How strongly can an electron–hole liquid bind?

Electrons of charge −1 and principal masses 1, 1 and 2 neutralize holes of charge 1 and principal masses 1, 1 and 10, in three dimensions, with Coulomb forces, in Hartree units. Both are fermions, whose numbers of flavours (spins and valleys, electrons first) are (1, 1), (4, 4), (6, 1), (8, 4) or (8, 8). We bound e, the least energy per hole over all numbers of particles.

The ratios of lower to upper bounds come from the printed numbers, and are rounded up.

Freeze one species, and let the other, with ν flavours and density ρ, move among them. By the Lieb–Thirring inequality its kinetic energy is at least K∫ρ^(5/3), with K = 0.3(6π²/(1.456ν))^(2/3)/m, where the geometric mean mass m is 1.26 for electrons and 2.155 for holes. Each step is rounded to the safe side.

Baxter's inequality bounds the whole Coulomb energy by −pΣ1/Dᵢ, Dᵢ being a moving particle's distance to the nearest frozen one, and p = 3. Add and subtract μ for each moving particle. Minimizing over ρ, the well (p/r − μ)₊ around each frozen particle costs at most w/√μ, with w = (π²/2)(0.6/K)^(3/2)p³. So e ≥ −μ − w/√μ.

Flavours | (1, 1) | (4, 4) | (6, 1) | (8, 4) | (8, 8)
electrons move: K | 2.815 | 1.117 | 0.8527 | 0.7039 | 0.7039
w | 13.12 | 52.46 | 78.65 | 104.9 | 104.9
best μ | 3.50 | 8.83 | 11.6 | 14.0 | 14.0
e ≥ | −10.6 | −26.5 | −34.7 | −42.1 | −42.1
holes move: K | 1.646 | 0.6533 | 1.646 | 0.6533 | 0.4115
w | 29.33 | 117.3 | 29.33 | 117.3 | 234.6
best μ | 5.99 | 15.1 | 5.99 | 15.1 | 24.0
e ≥ | −18.0 | −45.3 | −18.0 | −45.3 | −71.9

Thomas–Fermi theory keeps the screening. By Teller's theorem its molecules lie above their separate atoms. For an atom of charge z, any screened potential zχ(br)/r with χ(0) = 1 gives E ≥ −1.6π(0.6/K)^(3/2)z^(5/2)I/√b − z²bJ/2, with I = ∫χ^(5/2)dy/√y and J = ∫χ′²dy. The best b turns that into −cz^(7/3)/K.

χ(y) | I, a Beta function | J | c ≤
(1 − y), cut at 1 | B(1/2, 7/2) = 0.9817 | 1 | 2.609
(1 − y)³, cut at 1 | B(1/2, 17/2) = 0.6169 | 9/5 | 2.329
(1 + y)^(−11/2) | B(1/2, 53/4) = 0.4915 | 121/48 | 2.239
(1 + y)^(−6) | B(1/2, 29/2) = 0.4695 | 36/13 | 2.241

By the Lieb–Oxford inequality, exchange and correlation gain at most 1.64∫ρ^(4/3). A share x of the kinetic energy caps that at 1.64²/(4xK) for each moving particle. So e ≥ −a/(1 − x) − s/x, which at best is −(√a + √s)², with the atoms' a = 2.239/K and s = 0.6724/K. Finally, split H = (T₁ + θV) + (T₂ + (1 − θ)V) to use both kinetic energies. Bounds −A and −B go with the coupling's square, so e ≥ −θ²A − (1 − θ)²B, or −AB/(A + B) at best.

Flavours | (1, 1) | (4, 4) | (6, 1) | (8, 4) | (8, 8)
electrons move: a | 0.7954 | 2.005 | 2.626 | 3.181 | 3.181
s | 0.2389 | 0.6020 | 0.7886 | 0.9553 | 0.9553
e ≥ | −1.91 | −4.81 | −6.30 | −7.63 | −7.63
holes move: a | 1.361 | 3.428 | 1.361 | 3.428 | 5.442
s | 0.4086 | 1.030 | 0.4086 | 1.030 | 1.635
e ≥ | −3.27 | −8.22 | −3.27 | −8.22 | −13.1
electrons' θ, by Teller | 0.63 | 0.63 | 0.34 | 0.52 | 0.63
e ≥, both, by Baxter | −6.68 | −16.8 | −11.9 | −21.9 | −26.6
e ≥, both, by Teller | −1.21 | −3.04 | −2.16 | −3.96 | −4.83

From above, distant excitons with a spherical 1s orbital and the direction-averaged reduced mass 15/23 give e ≤ −0.3260. Fermi seas at hole density n give tn^(2/3) − un^(1/3), or −u²/(4t) at best.

Flavours | (1, 1) | (4, 4) | (6, 1) | (8, 4) | (8, 8)
t, kinetic | 5.734 | 2.276 | 3.212 | 1.744 | 1.434
u, exchange | 1.755 | 1.105 | 1.341 | 0.9862 | 0.8777
e ≤, seas | −0.134 | −0.134 | −0.139 | −0.139 | −0.134
best lower/best upper | 3.72 | 9.33 | 6.63 | 12.2 | 14.9

So the matter is stable, and its binding is known to within a factor that runs from 3.72 to 14.9.